A strict-correlation bound on the ground state of three electrons hopping on 9 sites of a triangular lattice

A finite lattice model has three spin-polarized electrons, at most one per site. Along two unit vectors at 60°, the sites are A (2,0), B (3,0), C (0,1), D (1,1), E (2,1), F (3,1), G (1,2), H (2,2), J (3,2):

     A B
  C D E F
     G H J

The Coulomb pair energy 60/r is rounded to w = 60, 35, 30, 23, 20, 17 at squared distances r² = 1, 3, 4, 7, 9, 13. A trap 6r² around E gives the rounded site energies v = A 6, B 6, C 24, D 6, E 0, F 6, G 6, H 6, J 18. With n_i counting the particles on site i, the Hamiltonian is Ĥ = T + Σ v_i n_i + W, where W is the total repulsion and T hops with amplitude −t = −3 along the bonds AB, AD, AE, BE, BF, CD, DE, DG, EF, EG, EH, FH, FJ, GH, HJ. E₀ is its lowest eigenvalue.

Bounds are rounded outwards (lower ones down, upper ones up). Gaps come from the printed numbers.

The pair energies are
   B  C  D  E  F  G  H  J
A 60 35 60 60 35 35 30 23
B    23 35 60 60 30 35 30
C       60 30 20 35 23 17
D          60 30 60 35 23
E             60 60 60 35
F                35 60 60
G                   60 30
H                      60

Upper bounds. Without hopping, the best configuration (list of occupied sites) is BCH, with repulsion 23 + 35 + 23 = 81 and site energy 36, so E₀ ≤ 117. A trial vector from diagonalizing 84 states gives E₀ ≤ 108.31, with ⟨n⟩ = A 0.16, B 0.77, C 0.66, D 0.27, E 0.07, F 0.06, G 0.09, H 0.36, J 0.57 (rounding makes them total 3.01). Gaps are relative to the 8.69 that hopping gains.

Lower bounds. For any potential u, Ĥ = (T + Σ (v_i + u_i) n_i) + (W − Σ u_i n_i). The first part describes free fermions, and is at least the sum of its lowest filled levels, which are rounded down here. The second is classical, and is at least its minimum over the 84 configurations.
1. Take u = 0. The filled levels sum to −7.50 + 2.29 + 2.96 = −2.25. The classical minimum is 70, at BCJ. So E₀ ≥ 67.75 (gap 467%).
2. Take u = −v, which leaves bare hopping. The filled levels sum to −11.44 − 5.21 − 3.23 = −19.88. The classical minimum is 81 + 36 = 117, at BCH. So E₀ ≥ 97.12 (gap 129%).
3. Take the mean field of the trial occupations, Σ_{j≠i} w_ij ⟨n_j⟩, rounded and shifted: u = (55, 10, 0, 49, 78, 72, 49, 40, 11). The filled levels sum to 15.46 + 23.70 + 28.22 = 67.38. The classical minimum is 105 − 176 = −71, at AFG. So E₀ ≥ −3.62 (gap 1288%).
4. Maximize over u, which is Kohn–Sham theory with the strictly correlated functional, and round: u = (21.5, 18.5, 0, 22.5, 35, 23, 19.5, 21.5, 6). The filled levels sum to 16.91 + 21.23 + 22.36 = 60.50. The classical minimum is 105 − 64 = 41, at AFG (tied with AGJ, BCH, BDJ and CEJ). So E₀ ≥ 101.50 (gap 78%).

Before u is rounded, mixtures of the free ground states and of the classical minima share one density, A 0.27, B 0.59, C 0.43, D 0.30, E 0.13, F 0.21, G 0.27, H 0.29, J 0.49 (uncertified; rounding makes them total 2.98). The determinant of the filled levels is itself a trial state, with energy at most 115.8. The gap of 6.81 has two sources: the trial vector lies 2.99 above step 4's sum of levels and 3.82 above its classical minimum. Eight of the vector's likeliest configurations are
configuration | repulsion W | Σu | W − Σu above its minimum | probability
BCH | 23 + 35 + 23 = 81 | 40 | 0 | 0.231
BCJ | 23 + 30 + 17 = 70 | 24.5 | 4.5 | 0.218
BDJ | 35 + 30 + 23 = 88 | 47 | 0 | 0.167
BDH | 35 + 35 + 35 = 105 | 62.5 | 1.5 | 0.065
ACJ | 35 + 23 + 17 = 75 | 27.5 | 6.5 | 0.053
ACH | 35 + 30 + 23 = 88 | 43 | 4 | 0.041
CEJ | 30 + 17 + 35 = 82 | 41 | 0 | 0.041
BGJ | 30 + 30 + 30 = 90 | 44 | 5 | 0.038

Changing the hopping, with u optimized anew and each gap relative to that hopping's gain:
t | E₀ ≥, with u = 0 | E₀ ≥, best u | E₀ ≤ | gap
1 | 78.7 | 113.04 | 115.52 | 168%
3 | 67.7 | 101.50 | 108.31 | 78%
10 | 23.5 | 57.10 | 70.27 | 28%
30 | −107.6 | −74.11 | −56.87 | 9.9%
100 | −570.3 | −536.13 | −517.75 | 2.9%